A ladder of bounds on the lowest ¹A′, ³A′ and ³A″ levels of He₂H³⁺ (isosceles triangle with apex angle 45°, R = 1.25 bohr)

Two electrons move in the continuum around fixed nuclei: He(1) and H are each a distance R from He(2), at an angle of 45°, where R = 1.25. In atomic units Ĥ = h₁ + h₂ + 1/r₁₂, with h = −∇²/2 − 2/r_He(1) − 2/r_He(2) − 1/r_H. Energies omit the nuclear repulsion, 2/0.9567 + 2/1.25 + 4/1.25 ≈ 6.891. The point group is Cs, with He(1) at (0.60, 0, 0), He(2) at (−0.59, −0.37, 0) and H at (−0.0105, 0.74, 0). In each of the sectors ¹A′ (totally symmetric), ³A′ and ³A″ (transforming like z), the levels are E₀ ≤ E₁ ≤ …, with each multiplet counted once. Enclose E₀.

Bounds are rounded outwards (lower ones and ρ down, upper ones up). Percentage gaps come from the printed numbers.

The simplest bound unites the centres. With the hydrogen-like g_A = −∇²/2 − 5/r_A, h = (2/5)g_He(1) + (2/5)g_He(2) + (1/5)g_H, so dropping the repulsion and filling each g's shells gives at least −25 for singlets (1s²) and −15.625 for triplets (1s 2s). The states of h below −0.93 are counted by the eigenvalues above 1 of its Birman–Schwinger kernel. Expanding that in 1518 Sturmians, with a bound on the rest, shows that eigenvalue number 15 is at most 0.957, so there are only 14: 10×a′ + 4×a″. Gaussian orbitals |i⟩ approximate those, and 6×a′ + 3×a″ more allow for correlation. Bounds on their residuals prove h ≥ Σ eᵢ|i⟩⟨i| − 0.93(1 − P), where P projects on all 23. These are the main ones used below, with their radius about the centre of charge, their mean inverse distance from each kind of centre (which shows where they sit) and their e:

orbital | √⟨r²⟩ | ⟨1/r_He(1)⟩ | ⟨1/r_He(2)⟩ | ⟨1/r_H⟩ | e
1a′ | 0.837 | 1.64 | 1.37 | 1.14 | −5.017
2a′ | 1.07 | 1.36 | 1.66 | 0.86 | −3.609
3a′ | 1.33 | 0.94 | 0.78 | 1.28 | −2.673
1a″ | 1.50 | 0.79 | 0.76 | 0.74 | −2.316
4a′ | 2.1 | 0.66 | 0.60 | 0.57 | −1.884
5a′ | 2.0 | 0.68 | 0.68 | 0.61 | −1.544
2a″ | 2.3 | 0.54 | 0.56 | 0.51 | −1.379
3a″ | 2.4 | 0.49 | 0.47 | 0.51 | −1.293
4a″ | 3.3 | 0.41 | 0.40 | 0.40 | −1.140

¹A′ has 16·17/2 (a′⊗a′) + 7·8/2 (a″⊗a″) = 164 configurations. ³A′ has 16·15/2 (a′⊗a′) + 7·6/2 (a″⊗a″) = 141 configurations. ³A″ has 16·7 (a′⊗a″) = 112 configurations. Without repulsion a configuration has its bare energy, the sum of its e. A state with an electron outside P is only known to lie above −5.017 − 0.93 = −5.947, a ceiling on every bound from these orbitals. Bazley's projection restores part of the repulsion: by Cauchy–Schwarz, 1/r₁₂ is at least the operator that is (Q r₁₂ Q)⁻¹ on a set Q of configurations and 0 elsewhere, so that replacement lowers every level.

Alone in Q, a configuration is lifted by 1/⟨r₁₂⟩, which is less than its true ⟨1/r₁₂⟩, while the others stay at their bare energies. The lowest few are:

sector | configuration | bare | ⟨r₁₂⟩ | bare + 1/⟨r₁₂⟩ | ⟨1/r₁₂⟩
¹A′ | (1a′)² | −5.017 − 5.017 = −10.034 | 1.075 | −9.10 | 1.22
¹A′ | 1a′ 2a′ | −5.017 − 3.609 = −8.626 | 0.9873 | −7.61 | 1.37
¹A′ | 1a′ 3a′ | −5.017 − 2.673 = −7.690 | 1.323 | −6.93 | 0.994
¹A′ | (2a′)² | −3.609 − 3.609 = −7.218 | 1.338 | −6.47 | 1.07
³A′ | 1a′ 2a′ | −5.017 − 3.609 = −8.626 | 1.502 | −7.96 | 0.756
³A′ | 1a′ 3a′ | −5.017 − 2.673 = −7.690 | 1.586 | −7.06 | 0.731
³A′ | 1a′ 4a′ | −5.017 − 1.884 = −6.901 | 2.140 | −6.43 | 0.542
³A′ | 1a′ 5a′ | −5.017 − 1.544 = −6.561 | 2.016 | −6.06 | 0.594
³A″ | 1a′ 1a″ | −5.017 − 2.316 = −7.333 | 1.686 | −6.74 | 0.691
³A″ | 1a′ 2a″ | −5.017 − 1.379 = −6.396 | 2.271 | −5.96 | 0.521
³A″ | 1a′ 3a″ | −5.017 − 1.293 = −6.310 | 2.427 | −5.90 | 0.481
³A″ | 1a′ 4a″ | −5.017 − 1.140 = −6.157 | 3.179 | −5.84 | 0.387

With Q made of all configurations of the lowest orbitals (9.4 s in all), each sector's first two levels are bounded as follows:

orbitals | size of Q in ¹A′ | E₀ ≥ | E₁ ≥ | size of Q in ³A′ | E₀ ≥ | E₁ ≥ | size of Q in ³A″ | E₀ ≥ | E₁ ≥
1 | 1 | −9.104 | −8.626 | 0 | −8.626 | −7.690 | 0 | −7.333 | −6.396
2 | 3 | −9.072 | −7.690 | 1 | −7.961 | −7.690 | 0 | −7.333 | −6.396
3 | 6 | −9.062 | −7.605 | 3 | −7.961 | −7.060 | 0 | −7.333 | −6.396
4 | 7 | −9.058 | −7.605 | 3 | −7.961 | −7.060 | 3 | −6.740 | −6.396
6 | 16 | −9.036 | −7.592 | 10 | −7.945 | −7.049 | 5 | −6.732 | −6.396
9 | 31 | −9.032 | −7.564 | 22 | −7.938 | −7.044 | 14 | −6.728 | −6.310
14 | 65 | −9.023 | −7.562 | 51 | −7.934 | −7.030 | 40 | −6.712 | −5.953
18 | 99 | −9.016 | −7.528 | 81 | −7.923 | −7.026 | 72 | −6.707 | ceiling
23 | 164 | −8.964 | −7.469 | 141 | −7.901 | −6.999 | 112 | −6.684 | ceiling

For a normalized ψ of K symmetrized correlated Gaussians, λ = ⟨Ĥ⟩ is an upper bound and r = (Ĥ − λ)ψ is the residual. If λ < ρ ≤ E₁, then (Ĥ − E₀)(Ĥ − ρ) ≥ 0, which gives Temple's E₀ ≥ λ − ‖r‖²/(ρ − λ). Even with half its kinetic energy, h is certified to stay above −7.1. So with T the electrons' kinetic energy and any s > 0, Ĥ + c ≥ (T + s)/2 for c = 14.2 + s/2. Dividing the product by Ĥ + c discounts the residual's short wavelengths, and gives the weighted bound E₀ ≥ λ − μ(ρ + c)/(ρ − λ) for a certified μ ≥ 2⟨r|(T + s)⁻¹|r⟩. Both norms are rounded up far enough to cover the rounding of λ.

¹A′ has ρ = −7.469, s = 2 and c = 15.2:

K | λ | ‖r‖² | μ | Temple's bound | weighted bound | seconds
4 | −8.794 | 8.54 | 0.247 | −15.24 | −10.236 | 0.1
8 | −8.870 | 5.89 | 0.0957 | −13.08 | −9.399 | 0.2
16 | −8.900 | 3.91 | 0.0278 | −11.64 | −9.051 | 0.4
32 | −8.9098 | 2.01 | 0.00603 | −10.31 | −8.9422 | 0.8
64 | −8.91193 | 0.823 | 0.000924 | −9.483 | −8.91689 | 2.4
128 | −8.912240 | 0.407 | 0.000109 | −9.195 | −8.912824 | 7.5
256 | −8.9122748 | 0.146 | 1.33×10⁻⁵ | −9.014 | −8.9123461 | 27

In the last row ρ − λ = 1.4432748, so the weighted bound subtracts 1.33×10⁻⁵·7.731/1.4432748 ≤ 0.0000713.

³A′ has ρ = −6.999, s = 2 and c = 15.2:

K | λ | ‖r‖² | μ | Temple's bound | weighted bound | seconds
4 | −7.763 | 9.09 | 0.227 | −19.7 | −10.200 | 0.08
8 | −7.840 | 6.96 | 0.0961 | −16.12 | −8.778 | 0.1
16 | −7.875 | 4.04 | 0.0266 | −12.49 | −8.125 | 0.4
32 | −7.8849 | 2.19 | 0.00533 | −10.36 | −7.9343 | 0.8
64 | −7.88676 | 0.987 | 0.000853 | −9.00 | −7.89464 | 2.1
128 | −7.887050 | 0.394 | 0.000103 | −8.331 | −7.888002 | 7.3
256 | −7.887083 | 0.167 | 1.36×10⁻⁵ | −8.076 | −7.887209 | 27

In the last row ρ − λ = 0.888083, so the weighted bound subtracts 1.36×10⁻⁵·8.201/0.888083 ≤ 0.000126.

³A″ has ρ = −5.947, s = 5 and c = 16.7:

K | λ | ‖r‖² | μ | Temple's bound | weighted bound | seconds
4 | −6.589 | 4.60 | 0.130 | −13.76 | −8.767 | 0.1
8 | −6.646 | 3.11 | 0.0379 | −11.10 | −7.230 | 0.3
16 | −6.665 | 1.94 | 0.0111 | −9.37 | −6.832 | 0.6
32 | −6.6709 | 0.983 | 0.00251 | −8.03 | −6.7082 | 1.6
64 | −6.67203 | 0.506 | 0.000575 | −7.370 | −6.68056 | 3.9
128 | −6.67223 | 0.220 | 0.000162 | −6.976 | −6.67464 | 12
256 | −6.672296 | 0.129 | 3.31×10⁻⁵ | −6.851 | −6.672787 | 41

In the last row ρ − λ = 0.725296, so the weighted bound subtracts 3.31×10⁻⁵·10.753/0.725296 ≤ 0.000491.

Here are the lower bounds together. In brackets is each one's gap to the best upper bound, relative to the ionization energy (the ion's ground energy, from a separate trial function, less this level's upper bound: −5.016 + 8.912 = 3.896 for ¹A′, −5.016 + 7.887 = 2.871 for ³A′, −5.016 + 6.672 = 1.656 for ³A″).

method | ¹A′ | ³A′ | ³A″
united centres | −25 (413%) | −15.625 (270%) | −15.625 (541%)
bare | −10.034 (29%) | −8.626 (26%) | −7.333 (40%)
Bazley, one configuration | −9.104 (4.9%) | −7.961 (2.6%) | −6.740 (4.1%)
Bazley, 23 orbitals | −8.964 (1.3%) | −7.901 (0.48%) | −6.684 (0.71%)
Temple | −9.014 (2.6%) | −8.076 (6.6%) | −6.851 (11%)
weighted | −8.9123461 (0.0018%) | −7.887209 (0.0044%) | −6.672787 (0.030%)
E₀ ∈ | [−8.9123461, −8.9122748] | [−7.887209, −7.887083] | [−6.672787, −6.672296]

³A′ − ¹A′ is in [1.0250658, 1.0252631], and the first row whose bound on ³A′ proves that order is "bare". ³A″ − ¹A′ is in [2.2394878, 2.2400501], and the first row whose bound on ³A″ proves that order is "bare". Adding at least 6.890 for the centres puts ¹A′ above −2.023, at least 1.977 above separated ground-state He⁺ + He⁺ + H⁺ (−2 − 2 = −4). Adding at least 6.890 for the centres puts ³A′ above −0.998, at least 3.002 above separated ground-state He⁺ + He⁺ + H⁺. The lowest triplet is ³A′, as the same methods give ³A″ ≥ −6.672787. The last trial functions have these means, which are not bounds (Σ runs over the electrons, and equivalent centres are averaged):

state | kinetic energy | r₁₂ | 1/r₁₂ | Σ1/r_He(1) | Σ1/r_He(2) | Σ1/r_H
¹A′ | 3.904 | 1.22 | 1.031 | 3.075 | 2.734 | 2.229
³A′ | 5.151 | 1.58 | 0.717 | 2.933 | 2.959 | 1.970
³A″ | 3.294 | 1.86 | 0.625 | 2.331 | 2.056 | 1.817